An off-centre donor in a parabolic dot

The confinement has ω_x = 2, ω_y = 2 and ω_z = 2. In effective atomic units and without spin, H = ½p² + 2x² + 2y² + 2(z − 2)² − 1/r. Enclose E, the lowest level with L_z = m = 0, in the 3D continuum.

Bounds, including intermediate ones, are rounded outwards (lower ones down, upper ones up). Gaps and percentages come from the printed numbers.

Expanded, H = H₀ − 1/r with H₀ = ½p² + 2ρ² + 2z² − 8z + 8, where ρ² = x² + y². Its transverse frequency is 2. Its spectrum in the sector starts at E₀ = 2 + 0.5·2 = 3.

Dropping the harmonic terms leaves the Coulomb level n = 1, so E ≥ −1/2. Giving 0.24p² to the attraction puts its level n = 1 at −0.5/0.48. Then H₀ − 0.24p² starts at 3·√0.52 ≥ 2.1633. Together, E ≥ 1.1216. From above, the trial function e^(−λr) with nℓ = 1s has ⟨H⟩ = 0.5λ² − λ + 8 + 6/λ², and λ = 2.2 gives E ≤ 9.4597.

To prove E ≥ ε, show that H − ε has no negative eigenvalue. For a share t of the kinetic energy, write H − ε = [t(p² + λ²)/2 − 1/r] + W. The bracket is diagonal in the Sturmians, which are Coulomb functions with the common exponent λ and ⟨1/r⟩ = 1. Its entries are tλn − 1, with n = radial nodes + ℓ + 1, so only the first few are negative. If W ≥ 0, then W ≥ WP(PWP)⁻¹PW for any projector P (Aronszajn), and with P on a few Sturmians that leaves a finite matrix. For one function φ, with w = ⟨s, Wφ⟩ on each Sturmian s, the determinant changes sign, so that one negative eigenvalue is lifted, if ⟨φ, Wφ⟩ + Σw²/(tλn − 1) < 0. Sturmians left out of a table have w = 0.

Take t = 0.19, λ = 3 and ε = 1.84. Then H₀ − 0.095p² starts at 3·√0.81 ≥ 2.7000. That is at least ε + tλ²/2 = 2.695, so W ≥ 0. For the single Sturmian φ with nℓ = 1s,
  Wφ = [2.43/r + 1.66 + 2ρ² + 2z² − 8z]φ.
The table has each operator's element between s and φ at λ = 1. By scaling, w is their sum with the weights 1.66/3 ≈ 0.55333, 2/3³ ≈ 0.074074, 2/3³ ≈ 0.074074 and −8/3² ≈ −0.88889, plus 2.43 for s = φ.
s (nℓ) | overlap | ρ² | z² | z | w | tλn − 1 | w²/(tλn − 1)
1s | 1 | 2 | 1 | 0 | 3.206 | −0.43 | −23.90
2s | −√2/2 | −3√2 | −3√2/2 | 0 | −0.8627 | 0.14 | 5.316
2p | 0 | 0 | 0 | √2 | −1.257 | 0.14 | 11.29
3s | 0 | 2√3 | √3 | 0 | 0.3849 | 0.71 | 0.2087
3p | 0 | 0 | 0 | −√2/2 | 0.6285 | 0.71 | 0.5564
3d | 0 | −√6 | √6 | 0 | 0 | 0.71 | 0
4s | 0 | −1 | −1/2 | 0 | −0.1111 | 1.28 | 0.0096
4d | 0 | 1 | −1 | 0 | 0 | 1.28 | 0
The last column and ⟨φ, Wφ⟩ = 3.206 add up to −3.3 < 0. That lifts the bracket's only negative entry, so E ≥ 1.84.

Now P takes all Sturmians with n ≤ N. The upper bound is Rayleigh–Ritz's in the same shells, with its own λ, and both are checked in interval arithmetic.
N | functions | λ | t | lower | upper | gap/binding | seconds, given λ
1 | 1 | 3 | 0.19 | 1.84 | 9.5 | 15 | 0.01
2 | 3 | 2.7 | 0.144 | 2.25 | 6.2 | 7.8 | 0.02
3 | 6 | 2.8 | 0.111 | 2.39 | 4.4 | 3.9 | 0.02
5 | 15 | 2.8 | 0.097 | 2.470 | 2.96 | 0.96 | 0.01
7 | 28 | 2.8 | 0.094 | 2.486 | 2.60 | 0.22 | 0.03
10 | 55 | 4 | 0.05354 | 2.49018 | 2.4957 | 0.011 | 0.04
14 | 105 | 5 | 0.03636 | 2.490328 | 2.490477 | 2.9e-4 | 0.1
20 | 210 | 8 | 0.0152 | 2.490394 | 2.4904136 | 3.8e-5 | 0.3
28 | 406 | 8 | 0.015 | 2.49041349589 | 2.49041349610 | 4.1e-10 | 0.5
The binding energy obeys 0.50958650390 ≤ E₀ − E ≤ 0.50958650411, and relative gaps use its lower end. The earlier lower bounds fall short of the best upper one by 587% (free atom), 269% (shared kinetic energy) and 128% (one-function projection). For a host like CdTe (mass 0.1, permittivity 10) the energy unit is 27.2 meV, so this level lies about 13.9 meV below E₀.

Keeping only the lowest angular momenta, at N = 20 and the same λ, with t searched afresh:
max ℓ | its weight in ψ at N = 28 (uncertified) | lower | upper
0 | 0.1329 | 0.8 | 9.3
1 | 0.2917 | 1.59 | 6.0
2 | 0.2734 | 1.92 | 4.1
3 | 0.1725 | 2.12 | 3.20
4 | 0.0829 | 2.29 | 2.79

The best Ritz function's moments (uncertified), with the first trial's in brackets, are ⟨1/r⟩ ≈ 0.520 (2.20), ⟨ρ²⟩ ≈ 0.491 (0.413), ⟨z²⟩ ≈ 3.99 (0.207) and ⟨z⟩ ≈ 1.93 (0).

Other levels, bounded the same way:
sector | level | lower | upper | level − E ≥ | ≤
m = 1 | 1 | 4.52511 | 4.52512 | 2.03469 | 2.03471
m = 2 | 1 | 6.55230 | 6.55231 | 4.06188 | 4.06190

Varying the offset, which leaves E₀ the same:
offset | binding at least | at most
0.2 | 1.74055 | 1.74071
1.2 | 0.90253 | 0.90257
2 | 0.50958 | 0.50959
2.6 | 0.38762 | 0.38763